Binary alloy on the pyrochlore lattice, with V₁, V₂, V₃ and W

The infinite pyrochlore lattice has sites (0,0,0), (1,1,0), (1,0,1), (0,1,1), repeated with periods (2,2,0), (2,0,2) and (0,2,2), with metric R² = x² + y² + z². Each site has an occupation n = 0 or 1, and H = Σ V nᵢnⱼ + Σ W nᵢnⱼnₖ, counting each pair once, with couplings labelled by symmetry class. A solute atom has n = 1, and a host atom n = 0. W acts on every image of the triangle (−1,−1,0), (0,0,0), (1,0,1) (6 per site).

class | R² | example | pairs per site
1 | 2 | (0,0,0) to (1,1,0) | 3
2 | 6 | (0,0,0) to (2,−1,1) | 6
3 | 8 | (0,0,0) to (−2,2,0), no site at its midpoint | 3

Bound the least energy per site E₀ at each concentration θ from 0 to 1, for (V₁, V₂, V₃, W) = (3, 1, −1, 2), (4, 1, −1, −1), (6, 1, −4, −3), (8, −2, 1, 1), (5, −1, 1, 1) and (3, −1, −1, 1).

With spatial averages θ = ⟨n⟩, P = ⟨nᵢnⱼ⟩ and T = ⟨nᵢnⱼnₖ⟩, the energy per site is E = 3V₁P₁ + 6V₂P₂ + 3V₃P₃ + 6WT. An inequality that holds in every state of a small cluster can be averaged over all the cluster's symmetry images. That makes it a linear constraint on these moments in any configuration, periodic or not. Below, a, b, c, … are the values on a cluster's sites, in order, and brackets give the classes of their pairs. Coexisting domains of two structures attain the chord between their points (θ, E). Kanamori's method proves a chord to be E₀ by writing E minus the chord as a sum of nonnegative terms.

For (3, 1, −1, 2), E = 9P₁ + 6P₂ − 3P₃ + 12T. A search of periodic cells suggests these structures, with moments (θ, P₁, P₂, P₃, T):
I: the pure host; (0, 0, 0, 0, 0); E = 0
II: solute atoms only where x + y − z ≡ 2 mod 4 (4-site cell, space group R-3m); (1/4, 0, 0, 1/4, 0); E = −3/4
III: solute atoms only where z ≡ 0 mod 2 (4-site cell, space group Imma); (1/2, 1/6, 1/6, 1/2, 0); E = 1
IV: host atoms only where x − y + z ≡ 2 mod 4 (4-site cell, space group R-3m); (3/4, 1/2, 1/2, 3/4, 1/4); E = 33/4
V: the pure solute; (1, 1, 1, 1, 1); E = 24

On the pair a (0,0,0), b (−2,2,0) [in class 3], L₁ = ⟨b(1−a)⟩ = θ − P₃ ≥ 0.
Chord I–II is exact, as E + 3θ = 3L₁ + 9P₁ + 6P₂ + 12T ≥ 0.
On the right triangle a (2,−2,0), b (0,0,0), c (1,0,1) [bc in class 1; ac in 2; ab in 3], the integer N = a−b+c has ⟨N⟩ = θ and ⟨N²⟩ = 3θ − 2P₁ + 2P₂ − 2P₃, so N(N−1) ≥ 0 gives L₂ = θ − P₁ + P₂ − P₃ ≥ 0.
On the tetrahedron a (−1,−1,0), b (0,0,0), c (1,0,1), d (0,1,1) [ab, bc, bd, cd in 1; ac, ad in 2], N = a+b+c+d has ⟨N⟩ = 4θ and ⟨N²⟩ = 4θ + 8P₁ + 4P₂, so (N−1)(N−2) ≥ 0 gives L₃ = 1 − 4θ + 4P₁ + 2P₂ ≥ 0.
Chord II–III is exact, as E − (7θ − 5/2) = 2L₁ + L₂ + (5/2)L₃ + 12T ≥ 0.
On (−1,−1,0), (0,0,0), (1,0,1) [ab, bc in 1; ac in 2; abc in T], L₄ = ⟨(1−a)(1−b)(1−c)⟩ = 1 − 3θ + 2P₁ + P₂ − T ≥ 0.
On the tetrahedron a (−1,−1,0), b (0,0,0), c (1,0,1), d (0,1,1) [ab, cd in class 1; abc, abd in T], L₅ = ⟨abcd + a(1−b)(1−c)(1−d) + (1−a)(1−c)(1−d)⟩ = 1 − 2θ + 2T ≥ 0.
Chord III–IV is exact, as E − (29θ − 27/2) = 2L₁ + L₂ + 5L₄ + (17/2)L₅ ≥ 0.
On (0,0,0), (1,1,0) [in class 1], L₆ = ⟨(1−a)(1−b)⟩ = 1 − 2θ + P₁ ≥ 0.
On (−1,−1,0), (0,0,0), (1,0,1) [ab, bc in class 1; abc in T], L₇ = ⟨b(1−a)(1−c)⟩ = θ − 2P₁ + T ≥ 0.
Chord IV–V is exact, as E − (63θ − 39) = 3L₂ + 3L₄ + 36L₆ + 15L₇ ≥ 0.

The formation energies E − 24θ are −27/4 (II), −11 (III) and −39/4 (IV). A linear program at fixed θ also bounds E₀, starting from the range that the one-site moment leaves each term alone (Fréchet's inequalities). The table gives its bound at the θ of II, III and IV as larger clusters are admitted, and the worst gap there, relative to the 57/16 by which IV beats a random arrangement with the same θ, which has E = 189/16.

θ | 1/4 | 1/2 | 3/4 | gap
each term alone (Fréchet) | −3/4 | −3/2 | 33/4 | 70%
plus L on ≤ 3 sites | −3/4 | 1 | 33/4 | 0
plus L on ≤ 4 sites | −3/4 | 1 | 33/4 | 0

For (4, 1, −1, −1), E = 12P₁ + 6P₂ − 3P₃ − 6T. The candidates are:
I: θ = 0, E = 0
II: θ = 1/4, E = −3/4
III: θ = 1/2, E = 3/2
V: θ = 1, E = 9

On the sites of L₇, ⟨ab(1−c) + bc(1−a)⟩ = 2P₁ − 2T, so L₈ = P₁ − T ≥ 0.
Chord I–II is exact, as E + 3θ = 3L₁ + 6L₈ + 6P₁ + 6P₂ ≥ 0.
On the tetrahedron a (−1,−1,0), b (0,0,0), c (1,0,1), d (0,1,1) [ab, bc, bd, cd in 1; ac, ad in 2; abc, abd in T], L₉ = ⟨acd + bcd(1−a) + (1−a)(1−b)(1−c)(1−d)⟩ = 1 − 4θ + 4P₁ + 2P₂ − 2T ≥ 0.
Chord II–III is exact, as E − (9θ − 3) = 3L₁ + 3L₉ ≥ 0.
Chord III–V is exact, as E − (15θ − 6) = 3L₁ + 6L₄ ≥ 0.
The formation energies E − 9θ are −3 (II) and −3 (III).

For (6, 1, −4, −3), E = 18P₁ + 6P₂ − 12P₃ − 18T. The candidates are:
I: θ = 0, E = 0
II: θ = 1/4, E = −3
V: θ = 1, E = −6

Chord I–II is exact, as E + 12θ = 12L₁ + 18L₈ + 6P₂ ≥ 0.
On the sites of L₉, L₁₀ = ⟨ab(1−c)(1−d) + acd(1−b) + bcd(1−a) + (1−a)(1−b)(1−c)(1−d)⟩ = 1 − 4θ + 5P₁ + 2P₂ − 4T ≥ 0.
Chord II–V is exact, as E − (−4θ − 2) = 10L₁ + 2L₂ + 10L₈ + 2L₁₀ ≥ 0.
At θ = 1/4 the linear program's bound, with Fréchet's inequalities always kept, drops from −3 to −21/5 without L₈. No other single L matters there.

For (8, −2, 1, 1), E = 24P₁ − 12P₂ + 3P₃ + 6T. The candidates are:
I: θ = 0, E = 0
VI: solute atoms only at (0,0,0), (3,2,1), (1,3,2), (2,1,3), with periods (4,0,0), (0,4,0), (0,0,4) (16-site cell, space group P4₃32); (1/4, 0, 1/8, 0, 0); E = −3/2
VII: solute atoms only where 2x + y ≡ 0, 3 mod 4 (8-site cell, space group P4₁22); (1/2, 1/6, 1/3, 1/6, 1/12); E = 1
VIII: host atoms only at (0,0,0), (3,2,1), (1,3,2), (2,1,3), with periods (4,0,0), (0,4,0), (0,0,4) (16-site cell, space group P4₃32); (3/4, 1/2, 5/8, 1/2, 3/8); E = 33/4
V: θ = 1, E = 21

On the tetrahedron a (−1,−1,0), b (0,0,0), c (1,0,1), d (0,1,1) [ab, cd in 1; ac, ad in 2; abc, abd in T], L₁₁ = ⟨abcd + a(1−b)(1−c)(1−d) + cd(1−a)⟩ = θ − 2P₂ + 2T ≥ 0.
Chord I–VI is exact, as E + 6θ = 6L₈ + 6L₁₁ + 18P₁ + 3P₃ ≥ 0.
On (2,2,0), (0,1,1), (2,0,2) [ab, bc in 2; ac in 3], (a−b+c)(a−b+c−1) ≥ 0 gives L₁₂ = θ − 2P₂ + P₃ ≥ 0.
On the regular tetrahedron a (0,0,0), b (1,1,0), c (1,0,1), d (0,1,1) [all pairs in class 1], N = a+b+c+d has ⟨N⟩ = 4θ and ⟨N²⟩ = 4θ + 12P₁, so (N−1)(N−2) ≥ 0 gives L₁₃ = 1 − 4θ + 6P₁ ≥ 0.
Chord VI–VII is exact, as E − (10θ − 4) = 3L₁₁ + 3L₁₂ + 4L₁₃ ≥ 0.
On the sites of L₁₃, N = a+b+c+d has ⟨N⟩ = 4θ and ⟨N²⟩ = 4θ + 12P₁, so (N−2)(N−3) ≥ 0 gives L₁₄ = 3 − 8θ + 6P₁ ≥ 0.
On a (0,0,0), b (1,1,0), c (2,2,0), d (1,0,1), e (0,1,1), add these lines, whose means follow the arrows:
  c − (b + d + e) − 2a → −4θ
  ab + ad + ae + de − bc → 3P₁
  −(cd + ce) → −2P₂
  bcd + bce → 2T
Over 2⁵ states the least sum is −2, so L₁₅ = 2 − 4θ + 3P₁ − 2P₂ + 2T ≥ 0.
Chord VII–VIII is exact, as E − (29θ − 27/2) = 3L₁₂ + (5/2)L₁₄ + 3L₁₅ ≥ 0.
On the sites of L₄, ⟨a(1−b)(1−c) + c(1−a)(1−b)⟩ = 2θ − 2P₁ − 2P₂ + 2T, so L₁₆ = θ − P₁ − P₂ + T ≥ 0.
Chord VIII–V is exact, as E − (51θ − 30) = 30L₆ + 3L₁₂ + 6L₁₆ ≥ 0.
The formation energies E − 21θ are −27/4 (VI), −19/2 (VII) and −15/2 (VIII). At θ = 1/2 the linear program's bound drops from 1 to 0 without L₁₂. No other single L matters there.

For (5, −1, 1, 1), E = 15P₁ − 6P₂ + 3P₃ + 6T. The candidates are:
I: θ = 0, E = 0
VI: θ = 1/4, E = −3/4
VII: θ = 1/2, E = 3/2
IX: host atoms only at (0,0,0), (−3,1,0), (5,1,0), (2,2,0), (0,−3,1), (0,1,1), (3,2,1), (0,5,1), (1,3,2), (−1,0,3), (3,0,3), (0,0,4), with periods (2,2,4), (−2,4,2), (4,4,−4) (36-site cell, space group P3₂12); (2/3, 7/18, 17/36, 1/3, 17/72); E = 65/12
VIII: θ = 3/4, E = 15/2
V: θ = 1, E = 18

Chord I–VI is exact, as E + 3θ = 3L₁₂ + 15P₁ + 6T ≥ 0.
On a (1,1,0), b (2,2,0), c (1,0,1), d (0,1,1), e (2,0,2), f (0,2,2), add:
  a + c + d → 3θ
  −(ab + ce + df) → −3P₁
  −(ae + af + bc + bd + cf + de) → −6P₂
  be + bf + ef → 3P₃
  abc + abd + ace + adf + cde + cdf → 6T
Over 2⁶ states the least sum is 0, so L₁₇ = θ − P₁ − 2P₂ + P₃ + 2T ≥ 0.
Chord VI–VII is exact, as E − (9θ − 3) = 3L₁₃ + 3L₁₇ ≥ 0.
On the sites of L₁, L₁₈ = ⟨(1−a)(1−b)⟩ = 1 − 2θ + P₃ ≥ 0.
On (0,0,0), (−2,2,0), (−2,0,2) [all pairs in class 3], (a+b+c−1)(a+b+c−2) ≥ 0 gives L₁₉ = 1 − 3θ + 3P₃ ≥ 0.
Chord VII–IX is not proved: E − ((47/2)θ − 31/3) = L₁₄ + 3L₁₅ + (1/2)L₁₈ + (5/6)L₁₉ ≥ 0 falls 1/12 short, at moments (2/3, 7/18, 1/2, 1/3, 1/4) for which no structure was found.
Chord IX–VIII is not proved: E − (25θ − 34/3) = L₁₄ + 3L₁₅ + 2L₁₈ + (1/3)L₁₉ ≥ 0 falls 1/12 short, at moments (2/3, 7/18, 1/2, 1/3, 1/4) for which no structure was found.
Chord VIII–V is exact, as E − (42θ − 24) = 21L₆ + 6L₁₆ + 3L₁₈ ≥ 0.
The formation energies E − 18θ are −21/4 (VI), −15/2 (VII), −79/12 (IX) and −6 (VIII).

For (3, −1, −1, 1), E = 9P₁ − 6P₂ − 3P₃ + 6T. The candidates are:
I: θ = 0, E = 0
X: solute atoms only at (0,2,−2), (1,−2,−1), (−2,1,−1), (2,1,−1), (0,0,0), (−2,−1,1), (2,−1,1), (4,1,1), (−2,3,1), (0,5,1), (−1,1,2), (0,−1,3), (3,0,3), (0,3,3), (1,1,4), with periods (4,4,4), (4,−4,4), (−4,4,4) (64-site cell, space group R-3m); (15/64, 0, 5/64, 7/64, 0); E = −51/64
XI: solute atoms only where 5x + 3y + z ≡ 0 mod 12 (12-site cell, space group C2/m); (1/4, 0, 1/9, 1/18, 0); E = −5/6
XII: solute atoms only at (0,0,0), (3,3,0), (1,5,0), (5,0,1), (4,1,1), (1,4,1), (3,0,3), (0,3,3), (1,1,4), (0,1,5), with periods (4,−2,2), (2,4,−2), (−2,2,4) (28-site cell, space group R-3); (5/14, 1/14, 5/28, 5/28, 0); E = −27/28
III: θ = 1/2, E = −1
IV: θ = 3/4, E = 3/4
V: θ = 1, E = 6

On a (0,−1,−1), b (3,0,−1), c (3,−1,0), d (0,0,0), e (1,1,0), f (1,0,1), add:
  b + c + e + f → 4θ
  2(bc + ef) + de + df → 6P₁
  −(ae + af) − 2(be + cf) → −6P₂
  −2(bf + ce) → −4P₃
  ab + ac − (bd + cd) → 0, in a further class 4, with R² = 10
Over 2⁶ states the least sum is 0, so L₂₀ = 2θ + 3P₁ − 3P₂ − 2P₃ ≥ 0.
On the tetrahedron a (0,0,0), b (2,2,0), c (1,0,1), d (0,1,1) [ac, ad, cd in 1; bc, bd in 2; ab in a further class 3′, with R² = 8], N = a−b+c+d has ⟨N⟩ = 2θ and ⟨N²⟩ = 4θ + 6P₁ − 4P₂ − 2P₃′, so N(N−1) ≥ 0 gives θ + 3P₁ − 2P₂ − P₃′ ≥ 0. On a (3,0,−1), b (0,0,0), c (1,1,0), d (2,2,0) [bc, cd in 1; ac, ad in 2; bd in 3′; ab in 4], N = b+c+d−a has ⟨N⟩ = 2θ and ⟨N²⟩ = 4θ + 4P₁ − 4P₂ + 2P₃′ − 2P₄, so N(N−1) ≥ 0 gives θ + 2P₁ − 2P₂ + P₃′ − P₄ ≥ 0. On the tetrahedron a (0,0,0), b (−2,2,0), c (−3,0,1), d (0,1,1) [ad in 1; bc, bd in 2; ab in 3; ac, cd in 4], N = a−b+c+d has ⟨N⟩ = 2θ and ⟨N²⟩ = 4θ + 2P₁ − 4P₂ − 2P₃ + 4P₄, so N(N−1) ≥ 0 gives θ + P₁ − 2P₂ − P₃ + 2P₄ ≥ 0. Adding these three with weights 2, 2 and 1 cancels P₃′ and P₄ and leaves L₂₁ = 5θ + 11P₁ − 10P₂ − P₃ ≥ 0.
Chord I–X is not proved: E − (−(17/5)θ − 13/170) = (13/170)L₁₃ + (24/17)L₂₀ + (3/17)L₂₁ + (201/85)P₁ + 6T ≥ 0 falls 13/170 short.
Chord X–XI is not proved: E − (−(7/3)θ − 35/102) = (35/102)L₁₃ + (24/17)L₂₀ + (3/17)L₂₁ + (13/17)P₁ + 6T ≥ 0 falls 19/204 short, at moments (1/4, 0, 2/17, 5/68, 0) for which no structure was found.
On a (1,1,0), b (2,2,0), c (1,0,1), d (0,1,1), e (3,2,1), f (2,3,1), g (3,1,2), k (0,2,2), add:
  a + c + d + g + k → 5θ
  2bf + ac + be + ef → 5P₁
  −(ae + ak + bd + bg + cg + ck + fg + fk) → −8P₂
  −(ag + bk + ce + df) → −4P₃
  gk − de → 0, in class 4
  adk + beg + cdk + efg → 4T
Over 2⁸ states the least sum is 0, so L₂₂ = 5θ + 5P₁ − 8P₂ − 4P₃ + 4T ≥ 0.
Chord XI–XII is not proved: E − (−(11/9)θ − 602/963) = (602/963)L₁₃ + (280/321)L₂₀ + (35/321)L₂₁ + (92/321)L₂₂ + (1558/321)T ≥ 0 falls 125/1284 short, at moments (55/214, 1/214, 27/214, 8/107, 0) for which no structure was found.
Chord XII–III is exact, as E − (−(1/4)θ − 7/8) = (7/8)L₁₃ + (3/4)L₂₂ + 3T ≥ 0.
On a (1,1,0), b (2,2,0), c (1,0,1), d (0,1,1), e (2,0,2), add:
  3(b + e) → 6θ
  −3(ab + ce) → −6P₁
  −(ae + bc) − 2(bd + de) → −6P₂
  −2be → −2P₃
  4(abd + cde) + 2(abc + ace) → 12T
Over 2⁵ states the least sum is 0, so L₂₃ = 3θ − 3P₁ − 3P₂ − P₃ + 6T ≥ 0.
Chord III–IV is exact, as E − (7θ − 9/2) = (3/2)L₁₄ + L₂₀ + L₂₃ ≥ 0.
Chord IV–V is exact, as E − (21θ − 15) = 15L₆ + (9/2)L₇ + (3/2)L₁₆ + (3/2)L₂₀ ≥ 0.
The formation energies E − 6θ are −141/64 (X), −7/3 (XI), −87/28 (XII), −4 (III) and −15/4 (IV).

The searches whose results were kept took 2 s.